Where the heavier nuclei go in HeH₅⁶⁺ as a piece of the body-centred cubic lattice

Sites 1–6 are fixed at (0,2,1), (1,1,0), (1,1,2), (2,0,1), (3,1,0) and (4,2,1), in units of 1.6/√3. Arrangement I has He on 1; II has He on 2; III has He on 3; IV has He on 4; V has He on 5; VI has He on 6. The other sites hold protons. An electron in ℝ³ has H = −½Δ − Σ Zᵢ/rᵢ in atomic units, Zᵢ being the 6 charges and rᵢ its distances to them. How do I, II, III, IV, V and VI rank by the ground energy E, and by E + U with the nuclear repulsion U?

Bounds are rounded outwards (lower ones down, upper ones up). Differences and the percentage come from the printed bounds.

First, each one's point group, its repulsion, and the upper bound from an atomic orbital exp(−Zᵢrᵢ) on the best site:
I (C₁): U = 8/1.6 + 2/√(10.24/3) + 4/√(20.48/3) + 4/√(28.16/3) + 2/√(40.96/3) is in [9.46031, 9.46032]. Site 1 feels the potential 2/1.6 + 1/2.61 + 1/3.06 + 1/3.70 ≈ 2.23, and gives E ≤ −4.22.
II (C₁): U = 8/1.6 + 4/√(10.24/3) + 3/√(20.48/3) + 4/√(28.16/3) + 1/√(40.96/3) is in [9.88947, 9.88948]. Site 2 feels the potential 2/1.6 + 2/1.85 + 1/3.06 ≈ 2.66, and gives E ≤ −4.64.
III (C₁): U = 8/1.6 + 3/√(10.24/3) + 4/√(20.48/3) + 4/√(28.16/3) + 1/√(40.96/3) is in [9.73094, 9.73095]. Site 3 feels the potential 2/1.6 + 1/1.85 + 1/2.61 + 1/3.06 ≈ 2.50, and gives E ≤ −4.49.
IV (C₁): U = 9/1.6 + 2/√(10.24/3) + 5/√(20.48/3) + 3/√(28.16/3) + 1/√(40.96/3) is in [9.87101, 9.87102]. Site 4 feels the potential 3/1.6 + 2/2.61 ≈ 2.64, and gives E ≤ −4.62.
V (C₁): U = 8/1.6 + 3/√(10.24/3) + 4/√(20.48/3) + 4/√(28.16/3) + 1/√(40.96/3) is in [9.73094, 9.73095]. Site 5 feels the potential 2/1.6 + 1/1.85 + 1/2.61 + 1/3.06 ≈ 2.50, and gives E ≤ −4.49.
VI (C₁): U = 7/1.6 + 2/√(10.24/3) + 4/√(20.48/3) + 5/√(28.16/3) + 2/√(40.96/3) is in [9.16170, 9.16171]. Site 6 feels the potential 1/1.6 + 1/2.61 + 2/3.06 + 1/3.70 ≈ 1.93, and gives E ≤ −3.92.

By Lieb's monotonicity theorem, E can't fall if none of the 15 distances shrinks. No matching of equal nuclei does that for any two of I, II, III, IV, V and VI.

Write E = −k²/2. Relative to −½Δ + k²/2, each k/rᵢ has the eigenvalue 1/n on the nth shell of Sturmians (hydrogen orbitals with exponent k) about its site. Raising these to 1/(N+1) past shell N can only strengthen the attraction, and dropping them only weaken it, so finite matrices enclose E (Birman–Schwinger). The table has these enclosures, and how many of the 15 pairs they order.
N | I | II | III | IV | V | VI | by E | by E+U | time
2 | [−6.75, −2.83] | [−6.75, −3.03] | [−6.75, −2.95] | [−6.75, −3.02] | [−6.75, −2.89] | [−6.74, −2.57] | 0 | 0 | 80 ms
4 | [−4.89, −3.88] | [−5.08, −4.28] | [−4.99, −4.12] | [−5.07, −4.25] | [−4.98, −4.09] | [−4.70, −3.65] | 0 | 0 | 0.2 s
6 | [−4.54, −4.21] | [−4.86, −4.61] | [−4.73, −4.47] | [−4.85, −4.62] | [−4.71, −4.44] | [−4.26, −3.94] | 6 | 0 | 0.8 s
8 | [−4.46, −4.31] | [−4.80, −4.69] | [−4.68, −4.55] | [−4.792, −4.691] | [−4.65, −4.52] | [−4.16, −4.01] | 13 | 0 | 4.9 s

N = 8 leaves open II/IV, III/V in E, and I/II, I/III, I/IV, I/V, I/VI, II/III, II/IV, II/V, II/VI, III/IV, III/V, III/VI, IV/V, IV/VI, V/VI in E + U. The ground state is invariant under its point group, and the same shells give a floor ρ under the second invariant level. So an invariant Gaussian trial function with variance σ² has Temple's E ≥ ⟨H⟩ − σ²/(ρ − ⟨H⟩).
I: 678 functions (15 s) give E ≤ ⟨H⟩ ≤ −4.400153 and σ² ≤ 0.000147; with ρ = −3.73, E(I) ≥ −4.400153 − 0.000147/0.670153 ≥ −4.40038.
II: 678 functions (15 s) give E ≤ ⟨H⟩ ≤ −4.759917 and σ² ≤ 0.000129; with ρ = −3.57, E(II) ≥ −4.759917 − 0.000129/1.189917 ≥ −4.76003.
III: 678 functions (15 s) give E ≤ ⟨H⟩ ≤ −4.626684 and σ² ≤ 0.000123; with ρ = −3.67, E(III) ≥ −4.626684 − 0.000123/0.956684 ≥ −4.62682.
IV: 678 functions (15 s) give E ≤ ⟨H⟩ ≤ −4.751949 and σ² ≤ 0.000136; with ρ = −3.56, E(IV) ≥ −4.751949 − 0.000136/1.191949 ≥ −4.75207.
V: 678 functions (15 s) give E ≤ ⟨H⟩ ≤ −4.598275 and σ² ≤ 0.000115; with ρ = −3.74, E(V) ≥ −4.598275 − 0.000115/0.858275 ≥ −4.59841.
VI: 678 functions (15 s) give E ≤ ⟨H⟩ ≤ −4.089440 and σ² ≤ 9.64×10⁻⁵; with ρ = −3.76, E(VI) ≥ −4.089440 − 9.64×10⁻⁵/0.32944 ≥ −4.08974.

With the best bounds above, the differences in E are IV − II in [0.00784, 0.00809], III − IV in [0.12512, 0.12539], V − III in [0.02827, 0.02855], I − V in [0.19789, 0.19826] and VI − I in [0.31041, 0.31094]. So II < IV < III < V < I < VI. The widest enclosure is 0.045% of the least difference between II and VI, 0.670177. The differences in E + U are VI − I in [0.01179, 0.01234], III − VI in [0.03185, 0.03231], IV − III in [0.01467, 0.01496], II − IV in [0.01036, 0.01063] and V − II in [0.00296, 0.00324]. So I < VI < III < IV < II < V. I beats VI, II beats V and IV beats V in spite of more repulsion.